The vertical singlet–triplet gap of H₂Br⁺, by partitioning

H₂Br⁺ lies in the yz plane, with z pointing from Br along the bisector of its two equal bonds. It has Br–H = 1.45 Å and ∠HBrH = 93°. Ĥ is the Coulomb Hamiltonian of 8 electrons (28 more are frozen) in 6 orbitals: 8a₁² 4b₂² 9a₁² 4b₁² of Hartree–Fock (RHF) in cc-pVDZ, and the 2 virtual combinations closest to the STO-3G space. Its rounded integrals define a finite-basis problem, not the continuum one. Energies are in mEh, with totals counted from E(RHF) = −2573.193 Eh. The Fock levels are 8a₁ −1392 (83% on Br), 4b₂ −926 (57% on Br), 9a₁ −861 (79% on Br), 4b₁ −753 (100% on Br), 5b₂ −44 (57% on H) and 10a₁ 24 (63% on H). Percentages are uncertified weights of orbitals on sets of like atoms and, below, of vectors in excitations i → a of the RHF determinant (only the largest are listed). The active orbitals are then relaxed to minimize the mean energy of the two states below (CASSCF), and keep their names.

Bound G = E(triplet) − E(singlet) between the lowest states of each spin in these orbitals (labels in C₂v), from growing sets of perturbatively selected configurations. Bounds are rounded outwards. Widths are taken from the printed bounds; other table entries, intermediate steps and diagnostics use unrounded values.

As an exception, the bounds on G come from the printed bounds on the two energies. The Ritz bound U is rounded up.

Each set starts from the heaviest configuration in its spin's lowest state, as found by an untimed diagonalization. The kept configurations give a Ritz bound U, with residual r. Replacing Ĥ's block among the others by anything smaller gives a lower bound, as a small Schur complement. Two choices are a flat floor q, and a scaled diagonal U + κ(D − U), with D each configuration's mean energy. The best q and κ are found from that whole block, and proved by Cholesky factorizations. For small r, the scaled bound is usually about U − e₂/κ, where e₂ = Σr²/(D − U) is the second-order correction.

The singlet (37 ¹A₁ states) starts from RHF's occupations. Its largest second-order terms are 9.18 (4b₂ 9a₁ → 5b₂ 10a₁), 6.36 (4b₂² → 5b₂²) and 5.09 (9a₁² → 5b₂²). With a residual norm of 200.04 and q = 469, the flat bound is 235.13 − √(233.87² + 200.04²) ≈ −72.7.
kept | ms | U | ‖r‖ | q | flat bound | e₂ | κ | scaled bound | state that limits κ
1 | 6 | 1.3 | 200 | 469 | −72.7 | 33.1 | 0.65 | −46.6 | 31% 9a₁ → 10a₁
3 | 4 | −7.9 | 180 | 475 | −68.2 | 26.2 | 0.66 | −46.2 | 32% 4b₁² → 5b₂²
4 | 5 | −14.8 | 155 | 476 | −60.3 | 17.9 | 0.67 | −41.2 | 32% 4b₁² → 5b₂²
7 | 4 | −25.9 | 103 | 505 | −45.9 | 6.23 | 0.67 | −35.4 | 33% 4b₁² → 5b₂²
11 | 4 | −29.4 | 74.4 | 528 | −39.6 | 2.95 | 0.67 | −34.0 | 33% 4b₁² → 5b₂²
17 | 4 | −32.08 | 21.6 | 542 | −32.94 | 0.213 | 0.76 | −32.38 | 22% 9a₁ 4b₁² → 5b₂² 10a₁
With 11 kept, the scaled bound is 1.7 under the uncertified −32.294, and the flat one 7.3. Plain U − e₂ is no bound: with 1 kept it gives −31.8, above that −32.294.

The triplet (26 ³A₂ states) starts from 4b₁ → 5b₂. Its largest second-order terms are 6.34 (9a₁ 4b₁ → 5b₂ 10a₁), 5.27 (4b₂ 4b₁ → 10a₁²) and 4.89 (4b₂ 9a₁ 4b₁ → 5b₂² 10a₁). With a residual norm of 182.85 and q = 652, the flat bound is 454.61 − √(197.39² + 182.85²) ≈ 185.5.
kept | ms | U | ‖r‖ | q | flat bound | e₂ | κ | scaled bound | state that limits κ
1 | 4 | 257.3 | 183 | 652 | 185.5 | 31.6 | 0.61 | 209.4 | 34% 4b₂ 4b₁ → 5b₂²
4 | 4 | 251.5 | 173 | 691 | 191.0 | 25.9 | 0.68 | 215.0 | 42% 4b₂ 4b₁ → 5b₂²
5 | 4 | 245.7 | 161 | 709 | 194.2 | 20.4 | 0.73 | 218.2 | 40% 8a₁ 4b₁ → 5b₂ 10a₁
8 | 4 | 240.9 | 148 | 713 | 197.5 | 16.5 | 0.75 | 219.1 | 33% 4b₂ 4b₁ → 5b₂²
9 | 4 | 235.7 | 120 | 718 | 206.8 | 10.7 | 0.76 | 221.5 | 42% 8a₁ 4b₁ → 5b₂ 10a₁
12 | 4 | 231.1 | 92.1 | 726 | 213.1 | 5.75 | 0.79 | 223.4 | 35% 4b₂ 4b₁ → 5b₂²
With 9 kept, the scaled bound is 3.0 under the uncertified 224.502, and the flat one 18. Plain U − e₂ is no bound: with 1 kept it gives 225.7, above that 224.502.

Factorizations show that no other symmetry of either spin in this space falls below its bound. Row by row, with the better lower bound, G lies in [208.1, 303.9], [222.9, 297.7], [233.0, 286.9], [245.0, 276.3], [250.9, 269.7] and [255.48, 263.48]. The last is [6.95, 7.17] eV, with a width of 3.1% of the uncertified |G| = 256.8 mEh. In this space the singlet is lower, as row 1 is the first to show.

Varying ∠HBrH, with new orbitals and about 45% kept:
∠HBrH | singlet | energy | triplet | energy | G
93° | ¹A₁, 97% RHF's occupations | [−32.38, −32.08] | ³A₂, 96% 4b₁ → 5b₂ | [223.4, 231.1] | [255.48, 263.48]
110° | ¹A₁, 97% RHF's occupations | [−22.98, −22.50] | ³B₁, 95% 4b₁ → 10a₁ | [230.5, 234.4] | [253.00, 257.38]
130° | ¹A₁, 97% RHF's occupations | [0.54, 1.12] | ³B₁, 96% 4b₁ → 10a₁ | [196.0, 200.3] | [194.88, 199.76]
150° | ¹A₁, 96% RHF's occupations | [38.28, 38.92] | ³B₁, 96% 4b₁ → 10a₁ | [175.0, 179.7] | [136.08, 141.42]
170° | ¹A₁, 96% RHF's occupations | [77.75, 78.17] | ³B₁, 97% 4b₁ → 10a₁ | [167.8, 170.0] | [89.63, 92.25]